A ladder of bounds on the lowest ¹A₁g, ³Eu and ¹Eu levels of two electrons on five charges 1/2 (centred square, R = 3 bohr)

Two electrons move in the continuum around fixed point charges: X(2), X(3), X(4) and X(5) go round a square, at a distance R from X(1) at its centre, where R = 3. In atomic units Ĥ = h₁ + h₂ + 1/r₁₂, with h = −∇²/2 − (1/2)/r_X(1) − (1/2)/r_X(2) − (1/2)/r_X(3) − (1/2)/r_X(4) − (1/2)/r_X(5). Energies omit the Coulomb energy among the centres, 4·(1/4)/3 + 4·(1/4)/4.243 + 2·(1/4)/6 ≈ 0.652. The point group is D4h, with X(1) at (0, 0, 0) and X(2) at (3.00, 0, 0) and the others placed by symmetry. In each of the sectors ¹A₁g (totally symmetric), ³Eu (transforming like x) and ¹Eu, the levels are E₀ ≤ E₁ ≤ …, with each multiplet counted once. Enclose E₀.

Bounds are rounded outwards (lower ones and ρ down, upper ones up). Percentage gaps come from the printed numbers.

The simplest bound unites the centres. With the hydrogen-like g_A = −∇²/2 − 2.5/r_A, h = (1/5)g_X(1) + (1/5)g_X(2) + (1/5)g_X(3) + (1/5)g_X(4) + (1/5)g_X(5), so dropping the repulsion and filling each g's shells gives at least −6.25 for singlets (1s²) and −3.90625 for triplets (1s 2s). The states of h below −0.155 are counted by the eigenvalues above 1 of its Birman–Schwinger kernel. Expanding that in 1425 Sturmians, with a bound on the rest, shows that eigenvalue number 29 is at most 0.969, so there are only 28: 5×a₁g + 5×eu + 3×a₂u + 2×b₁g + 2×b₂g + 2×eg + b₂u + b₁u. Gaussian orbitals |i⟩ approximate those, and 2×a₁g + 2×eu + b₁g + b₂g + eg more allow for correlation. Bounds on their residuals prove h ≥ Σ eᵢ|i⟩⟨i| − 0.155(1 − P), where P projects on all 38. These are the main ones used below, with their radius about the centre of charge, their mean inverse distance from each kind of centre (which shows where they sit) and their e:

orbital | √⟨r²⟩ | ⟨1/r_X(1)⟩ | ⟨1/r_X(2)⟩ | e
1a₁g | 2.46 | 0.62 | 0.34 | −0.7672
1eu | 3.54 | 0.34 | 0.34 | −0.5569
1b₁g | 4.21 | 0.28 | 0.33 | −0.4177
2a₁g | 4.6 | 0.41 | 0.26 | −0.4024
3a₁g | 5.6 | 0.22 | 0.20 | −0.2953
2eu | 7.2 | 0.19 | 0.18 | −0.2682
3eu | 6.8 | 0.18 | 0.19 | −0.2155

¹A₁g has 7·8/2 (a₁g⊗a₁g) + 7·8/2 (eu⊗eu) + 3·4/2 (a₂u⊗a₂u) + 3·4/2 (b₁g⊗b₁g) + 3·4/2 (b₂g⊗b₂g) + 3·4/2 (eg⊗eg) + 1·2/2 (b₂u⊗b₂u) + 1·2/2 (b₁u⊗b₁u) = 82 configurations. ³Eu has 7·7 (a₁g⊗eu) + 7·3 (eu⊗b₁g) + 7·3 (eu⊗b₂g) + 3·3 (a₂u⊗eg) + 3·1 (eg⊗b₂u) + 3·1 (eg⊗b₁u) = 106 configurations. ¹Eu has 7·7 (a₁g⊗eu) + 7·3 (eu⊗b₁g) + 7·3 (eu⊗b₂g) + 3·3 (a₂u⊗eg) + 3·1 (eg⊗b₂u) + 3·1 (eg⊗b₁u) = 106 configurations. Without repulsion a configuration has its bare energy, the sum of its e. A state with an electron outside P is only known to lie above −0.7672 − 0.155 = −0.9222, a ceiling on every bound from these orbitals. Bazley's projection restores part of the repulsion: by Cauchy–Schwarz, 1/r₁₂ is at least the operator that is (Q r₁₂ Q)⁻¹ on a set Q of configurations and 0 elsewhere, so that replacement lowers every level.

Alone in Q, a configuration is lifted by 1/⟨r₁₂⟩, which is less than its true ⟨1/r₁₂⟩, while the others stay at their bare energies. The lowest few are:

sector | configuration | bare | ⟨r₁₂⟩ | bare + 1/⟨r₁₂⟩ | ⟨1/r₁₂⟩
¹A₁g | (1a₁g)² | −0.7672 − 0.7672 = −1.5344 | 3.167 | −1.22 | 0.412
¹A₁g | 1a₁g 2a₁g | −0.7672 − 0.4024 = −1.1696 | 4.652 | −0.95 | 0.331
¹A₁g | (1eu)² | −0.5569 − 0.5569 = −1.1138 | 4.462 | −0.89 | 0.329
¹A₁g | 1a₁g 3a₁g | −0.7672 − 0.2953 = −1.0625 | 5.735 | −0.89 | 0.213
³Eu | 1a₁g 1eu | −0.7672 − 0.5569 = −1.3241 | 4.552 | −1.10 | 0.252
³Eu | 1a₁g 2eu | −0.7672 − 0.2682 = −1.0354 | 7.128 | −0.90 | 0.167
³Eu | 1a₁g 3eu | −0.7672 − 0.2155 = −0.9827 | 6.757 | −0.83 | 0.174
³Eu | 1eu 1b₁g | −0.5569 − 0.4177 = −0.9746 | 5.763 | −0.80 | 0.200
¹Eu | 1a₁g 1eu | −0.7672 − 0.5569 = −1.3241 | 3.422 | −1.03 | 0.377
¹Eu | 1a₁g 2eu | −0.7672 − 0.2682 = −1.0354 | 7.076 | −0.89 | 0.188
¹Eu | 1a₁g 3eu | −0.7672 − 0.2155 = −0.9827 | 6.741 | −0.83 | 0.181
¹Eu | 1eu 1b₁g | −0.5569 − 0.4177 = −0.9746 | 4.355 | −0.74 | 0.325

With Q made of all configurations of the lowest orbitals (23 s in all), each sector's first two levels are bounded as follows:

orbitals | size of Q in ¹A₁g | E₀ ≥ | E₁ ≥ | size of Q in ³Eu | E₀ ≥ | E₁ ≥ | size of Q in ¹Eu | E₀ ≥ | E₁ ≥
1 | 1 | −1.2187 | −1.1696 | 0 | −1.3241 | −1.0354 | 0 | −1.3241 | −1.0354
3 | 2 | −1.2143 | −1.1696 | 1 | −1.1045 | −1.0354 | 1 | −1.0354 | −1.0319
4 | 3 | −1.2130 | −1.1696 | 1 | −1.1045 | −1.0354 | 1 | −1.0354 | −1.0319
5 | 4 | −1.2128 | −1.1696 | 2 | −1.1035 | −1.0354 | 2 | −1.0354 | −1.0301
7 | 7 | −1.2095 | −1.0625 | 4 | −1.0990 | −1.0354 | 4 | −1.0354 | −1.0287
12 | 13 | −1.2087 | −0.9888 | 11 | −1.0974 | −0.9827 | 11 | −1.0277 | −0.9827
17 | 24 | −1.2076 | −0.9410 | 23 | −1.0968 | −0.9538 | 23 | −1.0274 | −0.9538
28 | 47 | −1.2073 | −0.9334 | 55 | −1.0962 | ceiling | 55 | −1.0263 | ceiling
32 | 62 | −1.2058 | −0.9320 | 76 | −1.0957 | ceiling | 76 | −1.0259 | ceiling
38 | 82 | −1.2042 | −0.9302 | 106 | −1.0939 | ceiling | 106 | −1.0225 | ceiling

For a normalized ψ of K symmetrized correlated Gaussians, λ = ⟨Ĥ⟩ is an upper bound and r = (Ĥ − λ)ψ is the residual. If λ < ρ ≤ E₁, then (Ĥ − E₀)(Ĥ − ρ) ≥ 0, which gives Temple's E₀ ≥ λ − ‖r‖²/(ρ − λ). Even with half its kinetic energy, h is certified to stay above −0.94. So with T the electrons' kinetic energy and any s > 0, Ĥ + c ≥ (T + s)/2 for c = 1.88 + s/2. Dividing the product by Ĥ + c discounts the residual's short wavelengths, and gives the weighted bound E₀ ≥ λ − μ(ρ + c)/(ρ − λ) for a certified μ ≥ 2⟨r|(T + s)⁻¹|r⟩. Both norms are rounded up far enough to cover the rounding of λ.

¹A₁g has ρ = −0.931, s = 0.5 and c = 2.13:

K | λ | ‖r‖² | μ | Temple's bound | weighted bound | seconds
2 | −1.179 | 0.0860 | 0.0422 | −1.526 | −1.384 | 0.1
4 | −1.1930 | 0.0632 | 0.0134 | −1.435 | −1.2544 | 0.4
8 | −1.1976 | 0.0376 | 0.00337 | −1.339 | −1.2128 | 1
16 | −1.19881 | 0.0176 | 0.000628 | −1.2646 | −1.20163 | 2.5
32 | −1.199031 | 0.00730 | 8.98×10⁻⁵ | −1.2263 | −1.199433 | 6.8
64 | −1.1990626 | 0.00300 | 1.01×10⁻⁵ | −1.2103 | −1.1991078 | 21
128 | −1.19906573 | 0.00126 | 1.08×10⁻⁶ | −1.20377 | −1.19907057 | 84

In the last row ρ − λ = 0.26806573, so the weighted bound subtracts 1.08×10⁻⁶·1.199/0.26806573 ≤ 0.00000484.

³Eu has ρ = −0.923, s = 0.5 and c = 2.13:

K | λ | ‖r‖² | μ | Temple's bound | weighted bound | seconds
2 | −1.074 | 0.0687 | 0.0317 | −1.529 | −1.328 | 0.2
4 | −1.0843 | 0.0617 | 0.0161 | −1.467 | −1.2048 | 0.4
8 | −1.0896 | 0.0392 | 0.00515 | −1.325 | −1.1270 | 0.7
16 | −1.09165 | 0.0226 | 0.00132 | −1.226 | −1.10110 | 1.9
32 | −1.09211 | 0.0120 | 0.000269 | −1.1631 | −1.09403 | 4.1
64 | −1.092213 | 0.00465 | 3.65×10⁻⁵ | −1.1197 | −1.092474 | 14
128 | −1.0922262 | 0.00196 | 4.59×10⁻⁶ | −1.1039 | −1.0922590 | 49

In the last row ρ − λ = 0.1692262, so the weighted bound subtracts 4.59×10⁻⁶·1.207/0.1692262 ≤ 0.0000328.

¹Eu has ρ = −0.923, s = 0.5 and c = 2.13:

K | λ | ‖r‖² | μ | Temple's bound | weighted bound | seconds
2 | −0.988 | 0.0864 | 0.0540 | −2.32 | −1.991 | 0.2
4 | −1.003 | 0.0647 | 0.0259 | −1.812 | −1.394 | 0.4
8 | −1.0135 | 0.0460 | 0.00881 | −1.522 | −1.1310 | 0.7
16 | −1.0167 | 0.0239 | 0.00259 | −1.272 | −1.0501 | 1.6
32 | −1.01776 | 0.0134 | 0.000487 | −1.160 | −1.02397 | 4.0
64 | −1.017946 | 0.00682 | 7.12×10⁻⁵ | −1.0898 | −1.018852 | 13
128 | −1.017970 | 0.00276 | 9.72×10⁻⁶ | −1.0471 | −1.018094 | 48

In the last row ρ − λ = 0.094970, so the weighted bound subtracts 9.72×10⁻⁶·1.207/0.094970 ≤ 0.000124.

Here are the lower bounds together. In brackets is each one's gap to the best upper bound, relative to the ionization energy (the ion's ground energy, from a separate trial function, less this level's upper bound: −0.767 + 1.199 = 0.432 for ¹A₁g, −0.767 + 1.092 = 0.325 for ³Eu, −0.767 + 1.017 = 0.250 for ¹Eu).

method | ¹A₁g | ³Eu | ¹Eu
united centres | −6.25 (1169%) | −3.907 (866%) | −6.25 (2093%)
bare | −1.5344 (78%) | −1.3241 (71%) | −1.3241 (122%)
Bazley, one configuration | −1.2187 (4.5%) | −1.1045 (3.8%) | −1.0354 (7.0%)
Bazley, 38 orbitals | −1.2042 (1.2%) | −1.0939 (0.52%) | −1.0225 (1.8%)
Temple | −1.20377 (1.1%) | −1.1039 (3.6%) | −1.0471 (12%)
weighted | −1.19907057 (0.0011%) | −1.0922590 (0.010%) | −1.018094 (0.050%)
E₀ ∈ | [−1.19907057, −1.19906573] | [−1.0922590, −1.0922262] | [−1.018094, −1.017970]

³Eu − ¹A₁g is in [0.10680673, 0.10684437], and the first row whose bound on ³Eu proves that order is "Bazley, one configuration". ¹Eu − ¹A₁g is in [0.18097173, 0.18110057], and the first row whose bound on ¹Eu proves that order is "Bazley, one configuration". Adding at most 0.653 for the centres puts ¹A₁g below −0.546, at least 0.296 below separated centres with one 1s electron on a charge 1/2 and one 1s electron on another charge 1/2 (−1/8 − 1/8 = −0.25), which is not the only way to break up. Adding at most 0.653 for the centres puts ³Eu below −0.439, at least 0.189 below separated centres with one 1s electron on a charge 1/2 and one 1s electron on another charge 1/2. The lowest triplet is ³Eu, as the same methods give ³A₂u ≥ −0.9780, ³A₁g ≥ −0.9646, ³B₁g ≥ −0.9611 and at least −0.9222 in every other sector. The last trial functions have these means, which are not bounds (Σ runs over the electrons, and equivalent centres are averaged):

state | kinetic energy | r₁₂ | 1/r₁₂ | Σ1/r_X(1) | Σ1/r_X(2)
¹A₁g | 0.344 | 4.34 | 0.277 | 0.993 | 0.662
³Eu | 0.427 | 5.28 | 0.213 | 0.852 | 0.653
¹Eu | 0.410 | 4.82 | 0.249 | 0.873 | 0.620